A rational local energy for a Coulomb-plus-quadratic potential in two dimensions

(a) A particle in two dimensions has H = −∇² + V with V = r² − 16/r (ħ²/2m = 1). E₀ is its lowest energy with angular momentum ℓ = 2. Bound E₀ by Barta's inequality, with a polynomial factor in the positive function, and by a trial state.
(b) As in (a), with V = 9r² − 16/r.

Bounds are rounded outwards (lower ones down, upper ones up). Gaps and percentages come from the rounded numbers as printed.

(a) Writing ψ = r²e^(2iθ)f(r) makes f a radial function in 6 dimensions, with ∇²f = f″ + 5f′/r and weight r⁵.

If f > 0 and U = Hf/f, the energy of any gf is ∫f²(g′² + Ug²) with the same weight, so E₀ ≥ inf U.

Take f = φ = e^(−10r/3). Then
  f′/φ = −10/3
  ∇²f/φ = 100/9 − 50/(3r)
  U = r² − 100/9 + 2/(3r)
  r(U + 387/40) = r³ − 517r/360 + 2/3 = r(r − 3/4)² + (3/2)(r − 2/3)² + r/720 ≥ 0
so E₀ ≥ −387/40 = −9.675.

Take f = (1 + r/2)φ with φ = e^(−15r/4). Then
  f′/φ = −15r/8 − 13/4
  ∇²f/φ = 225r/32 + 15/16 − 65/(4r)
  U = (r³/2 + r² − 225r/32 − 143/16 + 1/(4r))/(1 + r/2)
  r(r + 2)(U + 153/16) = r⁴ + 2r³ − 9r²/2 + 5r/4 + 1/2 = r(r − 5/6)²(r + 11/3) + (11/12)(r − 70/99)² + 223/5346 ≥ 0
so E₀ ≥ −153/16 = −9.5625.

Take f = (1 + 21r/20 + 33r²/40)φ with φ = e^(−22r/5). Then
  f′/φ = −363r²/100 − 297r/100 − 67/20
  ∇²f/φ = 3993r²/250 − 6171r/500 − 77/25 − 67/(4r)
  U = (33r⁴/40 + 21r³/20 − 3743r²/250 − 429r/500 − 343/25 + 3/(4r))/(1 + 21r/20 + 33r²/40)
  r(33r² + 42r + 40)(U + 937/100) = 33r⁵ + 42r⁴ − 28967r³/100 + 17961r²/50 − 174r + 30 = (r − 1/2)²[(r − 1)²(33r + 917/25) + (2608/25)(r − 7/8)²] + (r − 43/50)² + 1229/10000 ≥ 0
so E₀ ≥ −937/100 = −9.37.

Upper bound. The mean energy of any trial state is at least E₀. The state f = e^(−ar) has ⟨rⁿ⁺¹⟩/⟨rⁿ⟩ = (n + 6)/(2a), and kinetic energy a². So ⟨H⟩ = a² + 21/(2a²) − 32a/5, which has a minimum near a = 3.45, and a = 7/2 gives E₀ ≤ 49/4 + 6/7 − 112/5 = −1301/140 < −9.2928.

A more flexible state does better. Take f = (1 − 8r/25)φ with φ = e^(−3r), so that f′/φ = 24r/25 − 83/25. Averaging over the normalized φ², ⟨rⁿ⁺¹⟩/⟨rⁿ⟩ = (n + 6)/6, so ⟨1/r⟩ = 6/5, ⟨r⟩ = 1, ⟨r²⟩ = 7/6, ⟨r³⟩ = 14/9 and ⟨r⁴⟩ = 7/3. Then
  norm = ⟨64r²/625 − 16r/25 + 1⟩ = 224/1875 − 16/25 + 1 = 899/1875
  kinetic = ⟨576r²/625 − 3984r/625 + 6889/625⟩ = 672/625 − 3984/625 + 6889/625 = 3577/625
  potential = ⟨64r⁴/625 − 16r³/25 + r² − 1024r/625 + 256/25 − 16/r⟩ = 448/1875 − 224/225 + 7/6 − 1024/625 + 256/25 − 96/5 = −114619/11250
and E₀ ≤ (3577/625 − 114619/11250)/(899/1875) = −50233/5394 < −9.3127.

So −9.3700 ≤ E₀ ≤ −9.3127, a gap of 0.48% of the kinetic energy (11.9). Numerically (uncertified) E₀ ≈ −9.31592. On the same scale the lower bounds −9.6750, −9.5625 and −9.3700 miss it by 3.0%, 2.1% and 0.45%, and the upper bounds −9.2928 and −9.3127 by 0.19% and 0.027%.

(b) Take f = φ = e^(−4r). Then
  f′/φ = −4
  ∇²f/φ = 16 − 20/r
  U = 9r² − 16 + 4/r
  r(U + 25/4) = 9r³ − 39r/4 + 4 = 9r(r − 1/2)² + 9(r − 2/3)² ≥ 0
so E₀ ≥ −25/4 = −6.25.

Take f = (1 + 3r/2)φ with φ = e^(−5r). Then
  f′/φ = −15r/2 − 7/2
  ∇²f/φ = 75r/2 − 55/2 − 35/(2r)
  U = (27r³/2 + 9r² − 75r/2 + 7/2 + 3/(2r))/(1 + 3r/2)
  r(3r + 2)(U + 142/25) = 27r⁴ + 18r³ − 1449r²/25 + 459r/25 + 3 = (r − 7/10)²(27r² + 279r/5 + 493/100) + 2(r − 13/25)² + 87/2000 ≥ 0
so E₀ ≥ −142/25 = −5.68.

Take f = (1 + r + 6r²)φ with φ = e^(−25r/4). Then
  f′/φ = −75r²/2 + 23r/4 − 21/4
  ∇²f/φ = 1875r²/8 − 4775r/16 + 1077/16 − 105/(4r)
  U = (54r⁴ + 9r³ − 1803r²/8 + 3239r/16 − 1333/16 + 41/(4r))/(1 + r + 6r²)
  r(6r² + r + 1)(U + 47/10) = 54r⁵ + 9r⁴ − 7887r³/40 + 16571r²/80 − 6289r/80 + 41/4 = (r − 7/20)²[54r(r − 2/3)² + (594/5)(r − 197/240)² + 10239/16000] + (r − 3/5)² + 137r/8000 + 5017/800000 ≥ 0
so E₀ ≥ −47/10 = −4.7.

Upper bound. The state f = e^(−ar) has ⟨rⁿ⁺¹⟩/⟨rⁿ⟩ = (n + 6)/(2a), and kinetic energy a². So ⟨H⟩ = a² + 189/(2a²) − 32a/5, which has a minimum near a = 4.35, and a = 9/2 gives E₀ ≤ 81/4 + 14/3 − 144/5 = −233/60 < −3.88.

A more flexible state does better. Take f = (1 + 11r/2)φ with φ = e^(−11r/2), so that f′/φ = −121r/4. Averaging over the normalized φ², ⟨rⁿ⁺¹⟩/⟨rⁿ⟩ = (n + 6)/11, so ⟨1/r⟩ = 11/5, ⟨r⟩ = 6/11, ⟨r²⟩ = 42/121, ⟨r³⟩ = 336/1331 and ⟨r⁴⟩ = 3024/14641. Then
  norm = ⟨121r²/4 + 11r + 1⟩ = 21/2 + 6 + 1 = 35/2
  kinetic = ⟨14641r²/16⟩ = 2541/8
  potential = ⟨1089r⁴/4 + 99r³ + 9r² − 484r − 176 − 16/r⟩ = 6804/121 + 3024/121 + 378/121 − 264 − 176 − 176/5 = −236466/605
and E₀ ≤ (2541/8 − 236466/605)/(35/2) < −4.18.

So −4.70 ≤ E₀ ≤ −4.18, a gap of 2.8% of the kinetic energy (18.3). Numerically (uncertified) E₀ ≈ −4.242. On the same scale the lower bounds −6.25, −5.68 and −4.70 miss it by 11%, 7.9% and 2.5%, and the upper bounds −3.88 and −4.18 by 2.0% and 0.34%.